The 4dδ level of LiHe⁴⁺ at R = 3 bohr

An electron in ℝ³ has H = −½Δ − 3/r_A − 2/r_B in atomic units, with A and B fixed 3 apart. In ξ = (r_A+r_B)/3 and η = (r_B−r_A)/3, 4dδ has axial angular momentum m = 2, one node in ξ and no node in η. We enclose the 4dδ eigenvalue E.

Bounds are rounded outwards (lower ones down, upper ones up). Gaps and percentages come from the printed numbers, unless stated otherwise.

At R = 0 the level is the 4d state of charge 5, at −25/32. At large R, 4dδ becomes A's n = 4 parabolic state with n₁ = 1, n₂ = 0, at −9/32.

With E = −(2/9)p², 2r_Ar_B(H−E) splits into
X = −∂(ξ²−1)∂ + 4/(ξ²−1) + p²(ξ²−1) − 15ξ on ξ > 1 and Y = −∂(1−η²)∂ + 4/(1−η²) + p²(1−η²) − 3η on |η| < 1.
Let α be X's second eigenvalue, and β Y's lowest. Both grow with p, and they cancel at the p of 4dδ. So any p and λ with α ≥ λ ≥ −β prove E ≥ −(2/9)p², and the reverse inequalities prove the reverse.

For a lower bound take p = 1.69 and λ = −8.15, and put ν = 15/2p = 750/169 and x = 3.38(ξ−1). Expand in Laguerre functions, f = x e^(−x/2) Σ cₖLₖ⁽²⁾(x), whose squared norms go as the binomials C(k+2,2). X is the diagonal 6.76(k+3/2) − ν(ν−1) − 15, plus D†D with D = x d/dx + x/2 − 581/169, minus 6.76/(x+6.76). D†D is a sum of squares that link neighbouring k. The last term is −1 plus more squares, since f²x/(x+6.76) is the minimum of (f−d)² + xd²/6.76 over a second series d with coefficients dₖ. Dropping the squares that reach k ≥ 3 can only lower X + 8.15. It leaves a diagonal tail ≥ 7.31 and this form, exact in the proof and rounded here:
−12.97c₀² − 18.62c₁² + 3.319c₂² + (2.438c₀ + 3c₁)² + 3(1.438c₁ + 4c₂)² + (c₀ − d₀)² + 3(c₁ − d₁)² + 6(c₂ − d₂)² + 0.4438(d₀ − d₁)² + 1.775(d₁ − d₂)².
Gaussian elimination, here and below on the exact form, gives the pivots 1.44 (d₀), −6.72 (c₀), 5.10 (d₁), 5.36 (c₁), 6.91 (d₂), 1.08 (c₂). Each negative one counts an eigenvalue under λ, and with one negative pivot, α ≥ −8.15.

On series Σ (2l+1)uₗPₗ⁽²⁾(η) of associated Legendre functions, Y − 8.15 has the form Σ C(l+2,4)[(2l+1)(l²+l−11.15)uₗ² + 3(l+3)(uₗ−uₗ₊₁)² + 2.8561(l+3)(l+4)(uₗ−uₗ₊₂)²/(2l+3)]. Dropping the squares that reach l ≥ 6 leaves a tail ≥ 30.85 and this symmetric 4×4 band matrix:
l | diagonal | to l+1 | to l+2 | pivot
2 | 1.490 | −15 | −12.24 | 1.49
3 | 201.4 | −90 | −66.64 | 50.4
4 | 1612 | −315 | – | 610
5 | 7639 | – | – | 6967
With no negative pivot, β ≥ 8.15 and E ≥ −(2/9)(1.69)² ≥ −0.6347.

For an upper bound keep every square, but set the coefficients with k ≥ 3 or l ≥ 6 to zero, which can only raise α and β. At p = 1.68, λ = −8.2 and ν = 125/28, X + 8.2 gives
−13.19c₀² − 19.40c₁² + 1.527c₂² + (2.464c₀ + 3c₁)² + 3(1.464c₁ + 4c₂)² + 6(0.4643c₂)² + (c₀ − d₀)² + 3(c₁ − d₁)² + 6(c₂ − d₂)² + 0.4464(d₀ − d₁)² + 1.786(d₁ − d₂)² + 4.464d₂²,
with pivots 1.45 (d₀), −6.80 (c₀), 5.11 (d₁), 4.89 (c₁), 11.3 (d₂), −6.60 (c₂), so α < −8.2. Y − 8.2 gives Σ C(l+2,4)[(2l+1)(l²+l−11.2)uₗ² + 3(l+3)(uₗ−uₗ₊₁)² + 2.8224(l+3)(l+4)(uₗ−uₗ₊₂)²/(2l+3)], which is about −3.3 at (u₂, u₃, u₄, u₅) = (12, 1, 0, 0). So β < 8.2 and E < −0.6272.

Keeping N Laguerre and L Legendre terms, and tuning p, gives these bounds on E. The spreads are the distances between the two bounds on α, and on β, at the true p.
N | L | α spread | β spread | lower | upper | gap/(−E) | time
0 | 0 | – | – | −1.04 | none | – | 7 ms
3 | 2 | 0.03 | 3 | −0.723 | −0.631 | 15% | 7 ms
3 | 4 | 0.03 | 0.006 | −0.6333 | −0.6322 | 0.17% | 7 ms
4 | 6 | 0.0003 | 2×10⁻⁶ | −0.6326992 | −0.6326915 | 0.0012% | 9 ms
5 | 6 | 9×10⁻⁶ | 2×10⁻⁶ | −0.63269541 | −0.63269506 | 5.5×10⁻⁵% | 7 ms
6 | 8 | 6×10⁻⁷ | 3×10⁻¹⁰ | −0.632695196 | −0.632695177 | 3.0×10⁻⁶% | 9 ms
The first row, with no squares, solves 10p + 7.5/p − 56.25/p² = 13. With long cuts but one whole group of squares omitted, the bound is −0.787 without D†D (24% too low), −0.719 without 3(1−η) (14% too low), −0.718 without p²(1−η²) (13% too low) and −0.644 without the differences of the dₖ (1.8% too low).

Uncertified, the eigenfunctions of X and Y for 4dδ have ⟨ξ⟩ = 2.499, ⟨ξ²⟩ = 7.739, ⟨η⟩ = 0.163 and ⟨η²⟩ = 0.170. So ⟨1/r_A⟩ = (2/3)(2.499 + 0.163)/(7.739 − 0.170) = 0.234, ⟨1/r_B⟩ = (2/3)(2.499 − 0.163)/(7.739 − 0.170) = 0.206. Their unrounded values give ⟨−½Δ⟩ = 0.482 and, by the virial theorem, dE/dR = 0.050.

Changing the number of ξ nodes from 1, cuts that reach a gap of 0.01% before rounding give:
level | ξ, η nodes | p | N | L | E
3dδ | 0, 0 | 2.2 | 3 | 5 | [−1.0444, −1.0443]
4dδ | 1, 0 | 1.7 | 4 | 5 | [−0.63271, −0.63269]
5dδ | 2, 0 | 1.4 | 5 | 5 | [−0.42292, −0.42290]
6dδ | 3, 0 | 1.2 | 8 | 4 | [−0.30219, −0.30217]
7dδ | 4, 0 | 1.0 | 13 | 4 | [−0.22653, −0.22652]
Written as −25/(2(n−δ)²), their midpoints have the quantum defects δ ≈ −0.460, −0.445, −0.437, −0.432 and −0.428.